Order of two Bloch levels at X in a tetragonal lattice with space group P4₂/nnm

A particle in the infinite continuum has H = −∇² + V, with

V = 0.8 C₁ − 0.6 C₂ + C₃
C₁ = sin x sin y
C₂ = sin x sin z − sin y sin z
C₃ = cos x cos y cos z

The coordinates are the phases bᵢ·r of the cell's reciprocal basis, so ∇² = ∂x² + ∂y² + 1.5∂z², with energies in units of ħ²b₁²/2m. Reciprocal vectors G = (h, j, l) have integer entries, and |G|² = h² + j² + 1.5l².

At Bloch vector k = (1/2, 0, 0), sector A is odd under (x, y, z) → (−x, −y, −z) and (−x, y + π, z + π). Sector B is even under (−x, −y, −z), and odd under (−x, y + π, z + π). Bound their lowest levels, E_A and E_B, and Δ = E_B − E_A.

Bounds are rounded outwards (lower ones down, upper ones up). Percentages, and bounds on Δ for this V, come from the printed numbers.

Term by term V ≥ −(0.8×1 + 0.6×2 + 1×1) = −3, and subdividing the cell proves V ≥ v = −2.01.

Sector A has symmetrized waves of kinetic energy 0.25, 1.25, 1.75, …, of which 16 are needed.

function | kinetic energy t | mean square
f₁ = sin(x/2) | 0.25 | 1/2
f₂ = cos(x/2) sin y | 1.25 | 1/4
f₃ = cos(x/2) sin z | 1.75 | 1/4
f₄ = sin(3x/2) | 2.25 | 1/2
f₅ = sin(x/2) cos(y + z) | 2.75 | 1/4
f₆ = sin(x/2) cos(y − z) | 2.75 | 1/4
f₇ = cos(3x/2) sin y | 3.25 | 1/4
f₈ = cos(3x/2) sin z | 3.75 | 1/4
f₉ = sin(x/2) cos 2y | 4.25 | 1/4
f₁₀ = sin(3x/2) cos(y + z) | 4.75 | 1/4
f₁₁ = sin(3x/2) cos(y − z) | 4.75 | 1/4
f₁₂ = cos(x/2) sin(2y + z) | 5.75 | 1/4
f₁₃ = cos(x/2) sin(2y − z) | 5.75 | 1/4
f₁₄ = sin(3x/2) cos 2y | 6.25 | 1/4
f₁₅ = cos(3x/2) sin(2y + z) | 7.75 | 1/4
f₁₆ = cos(3x/2) sin(2y − z) | 7.75 | 1/4

C₁f₁ = (1/2) f₂ − (1/2) f₇
C₂f₁ = (1/2) f₃ + (1/2) f₅ − (1/2) f₆ − (1/2) f₈
C₃f₁ = −(1/4) f₅ − (1/4) f₆ + (1/4) f₁₀ + (1/4) f₁₁
Vf₁ = 0.4 f₂ − 0.3 f₃ − 0.55 f₅ + 0.05 f₆ − 0.4 f₇ + 0.3 f₈ + 0.25 f₁₀ + 0.25 f₁₁
C₁f₂ = (1/4) f₁ + (1/4) f₄ − (1/4) f₉ − (1/4) f₁₄
C₂f₂ = −(1/2) f₃ − (1/4) f₅ + (1/4) f₆ − (1/4) f₁₀ + (1/4) f₁₁ + (1/4) f₁₂ − (1/4) f₁₃
C₃f₂ = (1/8) f₁₂ + (1/8) f₁₃ + (1/8) f₁₅ + (1/8) f₁₆
Vf₂ = 0.2 f₁ + 0.3 f₃ + 0.2 f₄ + 0.15 f₅ − 0.15 f₆ − 0.2 f₉ + 0.15 f₁₀ − 0.15 f₁₁ − 0.025 f₁₂ + 0.275 f₁₃ − 0.2 f₁₄ + 0.125 f₁₅ + 0.125 f₁₆

So f₁ has energy θ = 0.25, and squared couplings (after normalization) w₂ = 0.4²/2 = 0.08, w₃ = 0.3²/2 = 0.045, w₅ = 0.55²/2 = 0.15125, w₆ = 0.05²/2 = 0.00125, w₇ = 0.4²/2 = 0.08, w₈ = 0.3²/2 = 0.045, w₁₀ = 0.25²/2 = 0.03125 and w₁₁ = 0.25²/2 = 0.03125. Orthogonal to f₁ and f₂, H ≥ t + v ≥ 1.75 − 2.01 = −0.26. So E = −0.49 is a lower bound if the Schur complement of H − E on f₁ and f₂ is nonnegative. Each other function lowers that by at most the product of its couplings over t + v − E, which leaves 1/2 × [[a, b], [b, c]], with
a = 0.74 − 0.045/0.23 − 0.1525/1.23 − 0.08/1.73 − 0.045/2.23 − 0.0625/3.23 ≥ 0.334
c = 0.87 − 0.045/0.23 − 0.04/0.73 − 0.0225/1.23 − 0.02/2.73 − 0.0225/3.23 − 0.038125/4.23 − 0.02/4.73 − 0.015625/6.23 ≥ 0.571
|b| = |0.2 + 0.045/0.23 + 0.045/1.23| ≤ 0.433
As a > 0 and ac ≥ b², E_A ≥ −0.49. From above, f₁ + u f₂ has energy (0.25 + 0.4 u + 0.625 u²)/(1 + 0.5 u²), and u = −0.37 gives E_A ≤ 0.18.

Sector B starts at t = 1.25, 1.75, 2.75, …, of which 20 are needed.

function | t | mean square
g₁ = cos(x/2) cos y | 1.25 | 1/4
g₂ = cos(x/2) cos z | 1.75 | 1/4
g₃ = sin(x/2) sin(y + z) | 2.75 | 1/4
g₄ = sin(x/2) sin(y − z) | 2.75 | 1/4
g₅ = cos(3x/2) cos y | 3.25 | 1/4
g₆ = cos(3x/2) cos z | 3.75 | 1/4
g₇ = sin(x/2) sin 2y | 4.25 | 1/4
g₈ = sin(3x/2) sin(y + z) | 4.75 | 1/4
g₉ = sin(3x/2) sin(y − z) | 4.75 | 1/4
g₁₀ = cos(x/2) cos(2y + z) | 5.75 | 1/4
g₁₁ = cos(x/2) cos(2y − z) | 5.75 | 1/4
g₁₂ = sin(3x/2) sin 2y | 6.25 | 1/4
g₁₃ = sin(x/2) sin 2z | 6.25 | 1/4
g₁₄ = cos(x/2) cos(y + 2z) | 7.25 | 1/4
g₁₅ = cos(x/2) cos(y − 2z) | 7.25 | 1/4
g₁₆ = cos(3x/2) cos(2y + z) | 7.75 | 1/4
g₁₇ = cos(3x/2) cos(2y − z) | 7.75 | 1/4
g₁₈ = sin(3x/2) sin 2z | 8.25 | 1/4
g₁₉ = cos(3x/2) cos(y + 2z) | 9.25 | 1/4
g₂₀ = cos(3x/2) cos(y − 2z) | 9.25 | 1/4

C₁g₁ = (1/4) g₇ + (1/4) g₁₂
C₂g₁ = (1/4) g₃ − (1/4) g₄ + (1/4) g₈ − (1/4) g₉ + (1/4) g₁₀ − (1/4) g₁₁
C₃g₁ = (1/4) g₂ + (1/4) g₆ + (1/8) g₁₀ + (1/8) g₁₁ + (1/8) g₁₆ + (1/8) g₁₇
Vg₁ = 0.25 g₂ − 0.15 g₃ + 0.15 g₄ + 0.25 g₆ + 0.2 g₇ − 0.15 g₈ + 0.15 g₉ − 0.025 g₁₀ + 0.275 g₁₁ + 0.2 g₁₂ + 0.125 g₁₆ + 0.125 g₁₇
C₁g₂ = (1/4) g₃ + (1/4) g₄ + (1/4) g₈ + (1/4) g₉
C₂g₂ = (1/4) g₁₃ + (1/4) g₁₄ − (1/4) g₁₅ + (1/4) g₁₈
C₃g₂ = (1/4) g₁ + (1/4) g₅ + (1/8) g₁₄ + (1/8) g₁₅ + (1/8) g₁₉ + (1/8) g₂₀
Vg₂ = 0.25 g₁ + 0.2 g₃ + 0.2 g₄ + 0.25 g₅ + 0.2 g₈ + 0.2 g₉ − 0.15 g₁₃ − 0.025 g₁₄ + 0.275 g₁₅ − 0.15 g₁₈ + 0.125 g₁₉ + 0.125 g₂₀

Here θ = 1.25, and w₂ = 0.25² = 0.0625, w₃ = 0.15² = 0.0225, w₄ = 0.15² = 0.0225, w₆ = 0.25² = 0.0625, w₇ = 0.2² = 0.04, w₈ = 0.15² = 0.0225, w₉ = 0.15² = 0.0225, w₁₀ = 0.025² = 0.000625, w₁₁ = 0.275² = 0.075625, w₁₂ = 0.2² = 0.04, w₁₆ = 0.125² = 0.015625 and w₁₇ = 0.125² = 0.015625. Keeping g₁ and g₂, with E = 0.6 below 2.75 − 2.01:
a = 0.65 − 0.045/0.14 − 0.0625/1.14 − 0.04/1.64 − 0.045/2.14 − 0.07625/3.14 − 0.04/3.64 − 0.03125/5.14 ≥ 0.186
c = 1.15 − 0.08/0.14 − 0.0625/0.64 − 0.08/2.14 − 0.0225/3.64 − 0.07625/4.64 − 0.0225/5.64 − 0.03125/6.64 ≥ 0.412
b = 0.25
As a > 0 and ac ≥ b², E_B ≥ 0.6. From above, g₁ + u g₂ has energy (1.25 + 0.5 u + 1.75 u²)/(1 + u²), and u = −0.41 gives E_B ≤ 1.15.

So far 0.42 ≤ Δ ≤ 1.64, which already puts A lower. Now let P project on a sector's n functions of least kinetic energy, listed above or not. Ritz's upper bound ignores the rest. Schur's lower bound keeps the couplings to them, but lowers V to −2.01 among them. Aronszajn's lowers W = V + 2.01 ≥ 0 to WP(PWP)⁻¹PW, and also bounds the second level, which Temple's inequality needs.

sector | n | Ritz (upper) | Schur | Aronszajn | Temple | (upper − best lower)/splitting | time
A | 1 | 0.25 | −0.86 | −0.81 | no bound | 99.8% | 5 ms
A | 3 | 0.13 | −0.24 | −0.17 | −4.50 | 28% | 5 ms
A | 7 | 0.017 | −0.061 | −0.053 | −0.179 | 6.6% | 5 ms
A | 16 | −0.0227 | −0.0274 | −0.0272 | −0.0503 | 0.42% | 6 ms
A | 36 | −0.02619 | −0.02639 | −0.02638 | −0.02812 | 0.018% | 15 ms
A | 80 | −0.0263525 | −0.0263537 | −0.0263536 | −0.0263727 | 0.00010% | 21 ms
B | 1 | 1.25 | −0.31 | −0.28 | no bound | 144% | 5 ms
B | 4 | 1.12 | 0.93 | 0.95 | −4.96 | 16% | 5 ms
B | 9 | 1.071 | 1.015 | 1.018 | 0.748 | 5.0% | 5 ms
B | 20 | 1.0371 | 1.0349 | 1.0349 | 1.0126 | 0.21% | 7 ms
B | 47 | 1.035457 | 1.035368 | 1.035369 | 1.033591 | 0.0083% | 12 ms
B | 104 | 1.03537957 | 1.03537945 | 1.03537945 | 1.03537510 | 1.1×10⁻⁵% | 26 ms

Hence 1.06173195 ≤ Δ ≤ 1.06173317, and A is lower. Among all the levels at this k (uncertified), E_A is shared by bands 1 and 2 and E_B is shared by bands 5 and 6.

First-order perturbation theory gives Δ = 1. Second order gives 0.25 − 0.08/1 − 0.045/1.5 − 0.1525/2.5 − 0.08/3 − 0.045/3.5 − 0.0625/4.5 ≈ 0.026 for A, which is provably too high, by about 4.9% of |Δ|. For B it gives 1.25 − 0.0625/0.5 − 0.045/1.5 − 0.0625/2.5 − 0.04/3 − 0.045/3.5 − 0.07625/4.5 − 0.04/5 − 0.03125/6.5 ≈ 1.014, which is provably too low, by about 2.0% of |Δ|.

With λV in place of V, the two unrounded second-order sums predict Δ ≈ 1 − 0.01153 λ².

λ | predicted | certified Δ
−1 | 0.988 | [0.974, 0.975]
0.25 | 0.999 | [1.00, 1.01]
0.5 | 0.997 | [1.00, 1.01]
1 | 0.988 | [1.06, 1.07]
2 | 0.954 | [1.38, 1.39]
4 | 0.816 | [2.33, 2.34]